Charge transfer with four strictly correlated electrons on 7 sites of a square lattice

A finite lattice model has four electrons, at most one per site. The sites are A (0,0), B (0,1), C (3,0), D (4,0), E (2,1), F (3,1), G (4,1):

  A     C D
  B   E F G

The Coulomb pair energy 60/r is rounded to w = 60, 42, 30, 27, 20, 19, 15, 15 at squared distances r² = 1, 2, 4, 5, 9, 10, 16, 17. For 0 ≤ x ≤ 0.9 the mean occupations are ρ = A 0.1 + x, B 0.1 + x, C 1 − x, D 0.5, E 0.8, F 1 − x, G 0.5. A plan is a mixture of configurations (lists of occupied sites) with these means, and V(x) is the least mean repulsion of any plan.

The pair energies are
   B  C  D  E  F  G
A 60 20 15 27 19 15
B    19 15 30 20 15
C       60 42 60 42
D          27 42 60
E             60 30
F                60

Lower bounds. For a potential u on the sites, let c be the least of repulsion minus summed u over the 35 configurations. Averaging over a plan gives V(x) ≥ c + Σ u_i ρ_i(x), a line of slope u_A + u_B − u_C − u_F. Each u below is optimal at the stated x, and a configuration that attains c is in brackets.
1. At x = 0, u = (0, 0, 101, 63, 78, 118, 66) has c = 228 − 297 = −69 (ACEF) and Σuρ = 345.9 − 219x, so V ≥ 276.9 − 219x.
2. At x = 0.9, u = (1, 3, 2, 0, 8, 5, 3) has c = 171 − 9 = 162 (ABCG) and Σuρ = 15.3 − 3x, so V ≥ 177.3 − 3x.
3. Lines 1 and 2 cross at x ≈ 0.46, where u = (0, 2, 45, 18, 21, 59, 18) has c = 198 − 106 = 92 (ABCF) and Σuρ = 139 − 102x, so V ≥ 231 − 102x.
4. Lines 1 and 3 cross at x ≈ 0.39, where u = (0, 2, 101, 63, 77, 115, 63) has c = 228 − 293 = −65 (ACEF) and Σuρ = 340.8 − 214x, so V ≥ 275.8 − 214x.
5. Lines 2 and 3 cross at x ≈ 0.54, where u = (1, 3, 2, 0, 22, 19, 3) has c = 174 − 26 = 148 (ABDE) and Σuρ = 40.5 − 17x, so V ≥ 188.5 − 17x.
6. Lines 1 and 4 cross at x = 0.22, where u = (0, 2, 101, 63, 80, 118, 66) has c = 228 − 299 = −71 (ACEF) and Σuρ = 347.7 − 217x, so V ≥ 276.7 − 217x.

Upper bounds. At both ends, and wherever the highest line changes, a plan attains it:
x = 0: 0.5 CDEF + 0.3 CEFG + 0.1 ACFG + 0.1 BCFG costs 0.5·291 + 0.3·294 + 0.1·216 + 0.1·216 = 276.9.
Lines 1 and 6, x = 0.2/2 = 0.1: 0.4 CDEF + 0.2 BCFG + 0.2 CEFG + 0.1 ACEG + 0.1 ADEF costs 0.4·291 + 0.2·216 + 0.2·294 + 0.1·176 + 0.1·190 = 255.
Lines 6 and 4, x = 0.9/3 = 0.3: 0.3 ADEF + 0.2 BCEG + 0.2 BCFG + 0.2 CDEF + 0.1 ACEG costs 0.3·190 + 0.2·178 + 0.2·216 + 0.2·291 + 0.1·176 = 211.6.
Lines 4 and 3, x = 44.8/112 = 0.4: 0.4 ADEF + 0.3 BCEG + 0.1 ACEG + 0.1 BCDF + 0.1 BCFG costs 0.4·190 + 0.3·178 + 0.1·176 + 0.1·216 + 0.1·216 = 190.2.
Lines 3 and 5, x = 42.5/85 = 0.5: 0.4 BCEG + 0.3 ADEF + 0.2 ABDF + 0.1 ACEG costs 0.4·178 + 0.3·190 + 0.2·171 + 0.1·176 = 180.
Lines 5 and 2, x = 11.2/14 = 0.8: 0.3 ABDE + 0.3 ABEG + 0.2 ABDF + 0.1 ACEG + 0.1 BCEG costs 0.3·174 + 0.3·177 + 0.2·171 + 0.1·176 + 0.1·178 = 174.9.
x = 0.9: 0.4 ABDE + 0.4 ABEG + 0.1 ABCG + 0.1 ABDF costs 0.4·174 + 0.4·177 + 0.1·171 + 0.1·171 = 174.6.
Mixing neighbouring plans attains it in between, so V is exact throughout. Its greatest sag below its end-to-end chord is 41.23, and relative to that the largest gap was 20% with 2 lines, 8.7% with 3 or 4 and 0.58% with 5.

At a kink two potentials are optimal, so their difference stops a combination of counts n from fluctuating:
x | slope | in every optimal plan
0.1 | −219 → −217 | n(BE) = 1
0.3 | −217 → −214 | n(EFG) = 2
0.4 | −214 → −102 | 56n(AB) + 11n(DG) = 67
0.5 | −102 → −17 | 44n(C) + 41n(F) + 19n(D) + 16n(G) = 60, and also n(CD) = 1
0.8 | −17 → −3 | n(EF) = 1
For any bias b between −214 and −102, V(x) − bx is least at x = 0.4.